A moment bootstrap for the Hubbard model on a chain with four-rings, hexagons and four sites per cell at n = 1

Spin-½ electrons move on an infinite one-dimensional lattice with sites A, B, C and D in each cell. Each cell's bonds, with the far end's cell offset in brackets, are of four types:
  α: A–C
  β: A–D, A–D(1)
  γ: B–C
  δ: B–C(1), C–B(1)
Coordination numbers are 3 for A and B, 4 for C, and 2 for D.

  H = −Σ_bonds t T_ij + Σ_sites (U/2) q_i²,

with T_ij = Σ_σ (c†_iσ c_jσ + h.c.) and q_i = n_i − 1. Here t = 1 and U = 5. There is n = 1 electron per site, and e is the ground-state energy per site. Which families of operators raise the lower bound on e most?

Bounds on e are rounded outwards (lower ones down, upper ones up), and a tiny safety margin can shift even round values. Gaps and percentages come from the rounded bounds.

For any operators O_a, the matrix ⟨O_a† O_b⟩ is positive semidefinite. The expectation values (moments) of a ground state averaged over the symmetries of H, particle–hole included, obey this. So the least energy of all symmetric moments that do, and that have the given density, is a lower bound, which a sum of squares certifies. Sites are named by position, so B1 is site B of cell 1. The equations of motion
  [c↑(A0), H] = 5(n↓(A0) − ½) c↑(A0) − [c↑(C0) + c↑(D0) + c↑(D1)],
  [c↑(B1), H] = −[c↑(C0) + c↑(C1) + c↑(C2)] + 5(n↓(B1) − ½) c↑(B1),
  [c↑(C1), H] = −[c↑(B0) + c↑(A1) + c↑(B1) + c↑(B2)] + 5(n↓(C1) − ½) c↑(C1)
suggest which O to try.

Positive density matrices on single bonds, kept throughout, give e ≥ −2.0001. At that optimum the amplitudes g = ⟨c†_i↑ c_j↑⟩ around site C have Σg² = 4 × 0.4616² ≈ 0.852, above Pauli's limit ⟨n↑⟩(1 − ⟨n↑⟩) = 0.500 × 0.500 ≈ 0.250. Operators are taken from windows: those of radius 0 to 2, counted in bonds, around the sites A0 C0 hold 2, 7 and 13 sites. Taking as O every c_i and c†_i in the largest window gives −1.3151. That optimum has Σg² = 0.2425² + 0.2071² + 2 × 0.2448² ≈ 0.222. The site is empty, spin up, spin down or doubly occupied with probabilities 0.032, 0.468, 0.468 and 0.032, for which Cauchy–Schwarz allows 0.468(√0.032 + √0.032)² ≈ 0.060, so no state has these moments. Adding b_iσ = (2n_i,−σ − 1)c_iσ gives −0.7994. With windows of radius 0, 1 and 2 this bound is −2.0001, −0.9985 and −0.7994.

Upper bounds come from trial states. Uncorrelated sites, filled at random so as to minimize just the on-site terms, have energy 0. A Hartree–Fock state (local spins up to 0.43, hardly any net spin) gives e ≤ −0.5445. Matrix-product states of bond dimension 16, 40 and 100 give e ≤ −0.5577, −0.6132 and −0.6253. A gap is the distance from a lower bound to −0.6253, relative to the energy 0.6253 gained over the uncorrelated sites.

Each round now tries every remaining family and keeps the best. One-site operators fill the window of radius 2, and the others that of radius 1, which has 6 bonds. Here a pair i, j is a bond; a triple i, j, k is any three connected sites; l is two bonds from i; S is the spin. Adjoints and all spin components are included. The 3-site ρ is the density matrix of the sites A0 B0 C0, A0 C0 D0 and A0 C0 B1. A ground state also has ⟨[H, O]⟩ = 0, which is tried for number-conserving O of low degree whose equation needs no new moments. Trials above a size limit were skipped. Each entry is the rise of the rounded lower bound, in percent of the distance 0.1741 from −0.7994 to the upper bound, and 0 stands for anything under 0.05.
family | new moments at first | round 1 | round 2 | round 3 | round 4 | round 5 | round 6
{n_i, n_i², S_i, c†_i c_j} | 133 | 0 | 0 | 0 | 0 | not tried | not tried
{c_i c_i, c_i c_j} | 41 | 0 | 0 | 0 | 0 | 0 | 0.1
q_i c_j | 85 | 7.5 | 0.6 | 0.3 | 0.1 | not tried | not tried
S_i c_j | 91 | 22.8 | kept | kept | kept | kept | kept
c†_i c_j c_j | 81 | 0.7 | 0.9 | 0.2 | 0.1 | not tried | not tried
S_i S_j | 21 | 0 | 0 | 0 | 0 | 0 | 0
q_i q_j | 15 | 0 | 0 | 0 | 0 | 0 | 0
S_i b_j | 91 | 13.3 | 7.0 | 4.6 | kept | kept | kept
c†_i c_j c_k | 532 | 2.5 | 2.9 | 1.1 | 0.6 | kept | kept
q_i q_j c_k | 370 | 0 | 0 | 0 | 0 | not tried | not tried
c_i c_j c_k | 90 | 0 | 0 | 0 | 0 | 0 | 0
S_i c_l | 164 | 6.9 | 14.8 | kept | kept | kept | kept
3-site ρ | 114 | 0 | 1.0 | 0.1 | 0.1 | 0.1 | 0.2
⟨[H, O]⟩ = 0 | 0 | 0 | 0.2 | 0.3 | 0.2 | 1.3 | kept
Once S_i c_j is in, the gain from S_i c_l grows from 6.9% to 14.8%. Once c†_i c_j c_k is in, the gain from ⟨[H, O]⟩ = 0 grows from 0.2% to 1.3%. Most of what q_i c_j offered in round 1 is also supplied by S_i c_j.

In the ladder each row adds to those above it. The last columns are some uncertified means at one optimum. Sums and limits use their unrounded values.
added | moments | largest matrix | seconds for this solve alone | lower bound | gap | T_ij on α | T_ij on β | T_ij on γ | T_ij on δ | S_i·S_j on α | Σg² | its Cauchy–Schwarz limit
bonds only | 28 | 4 | <0.1 | −2.0001 | 220% | 1.846 | 1.846 | 1.846 | 1.846 | −0.519 | 0.852 | 0.213
c_i | 36 | 13 | <0.1 | −1.3151 | 110% | 0.970 | 1.131 | 0.828 | 0.979 | −0.684 | 0.222 | 0.060
b_i | 65 | 26 | <0.1 | −0.7994 | 28% | 0.798 | 0.929 | 0.652 | 0.812 | −0.394 | 0.149 | 0.162
S_i c_j | 156 | 38 | <0.1 | −0.7597 | 21% | 0.789 | 0.934 | 0.633 | 0.834 | −0.244 | 0.151 | 0.180
S_i c_l | 349 | 56 | 0.2 | −0.7339 | 17% | 0.761 | 0.921 | 0.607 | 0.849 | −0.200 | 0.149 | 0.178
S_i b_j | 509 | 68 | 0.2 | −0.7259 | 16% | 0.743 | 0.931 | 0.605 | 0.855 | −0.189 | 0.149 | 0.179
c†_i c_j c_k | 1248 | 122 | 2 | −0.7248 | 16% | 0.741 | 0.927 | 0.601 | 0.857 | −0.192 | 0.149 | 0.179
⟨[H, O]⟩ = 0 | 1248 | 122 | 2 | −0.7225 | 16% | 0.731 | 0.924 | 0.606 | 0.851 | −0.182 | 0.147 | 0.179
3-site ρ | 1284 | 122 | 2 | −0.7222 | 15% | 0.734 | 0.924 | 0.607 | 0.851 | −0.180 | 0.147 | 0.180
A spin with four neighbours has Σ_j S_i·S_j ≥ −1.5. In the row 'b_i', site C holds a spin with probability 0.796, which allows −1.194, yet the sum is −1.633. The later rows respect this to 0.01 at that site.

From the bound −0.7222 after round 6, leaving out c_i costs 0.1948; b_i costs 0.1711; S_i c_l costs 0.0192; S_i c_j costs 0.0160; S_i b_j costs 0.0069; c†_i c_j c_k costs 0.0031; ⟨[H, O]⟩ = 0 costs 0.0025; 3-site ρ costs 0.0003.

The gap 0.0969 of the best bound splits among the terms of H by the difference of their uncertified means:
term | coefficient per site | mean in the bound | in the best trial state | part of the gap
q_i² on A | 0.625 | 0.214 | 0.201 | −0.008
q_i² on B | 0.625 | 0.188 | 0.168 | −0.013
q_i² on C | 0.625 | 0.235 | 0.218 | −0.011
q_i² on D | 0.625 | 0.163 | 0.150 | −0.008
T_ij on α bonds | −0.25 | 0.7340 | 0.7342 | −0.00005
T_ij on β bonds | −0.5 | 0.924 | 0.818 | 0.053
T_ij on γ bonds | −0.25 | 0.607 | 0.632 | −0.006
T_ij on δ bonds | −0.5 | 0.851 | 0.671 | 0.090

Result: −0.7222 ≤ e ≤ −0.6253, a gap of 15%. The best mean-field energy found, −0.5445, is too high by 0.0808 to 0.1777.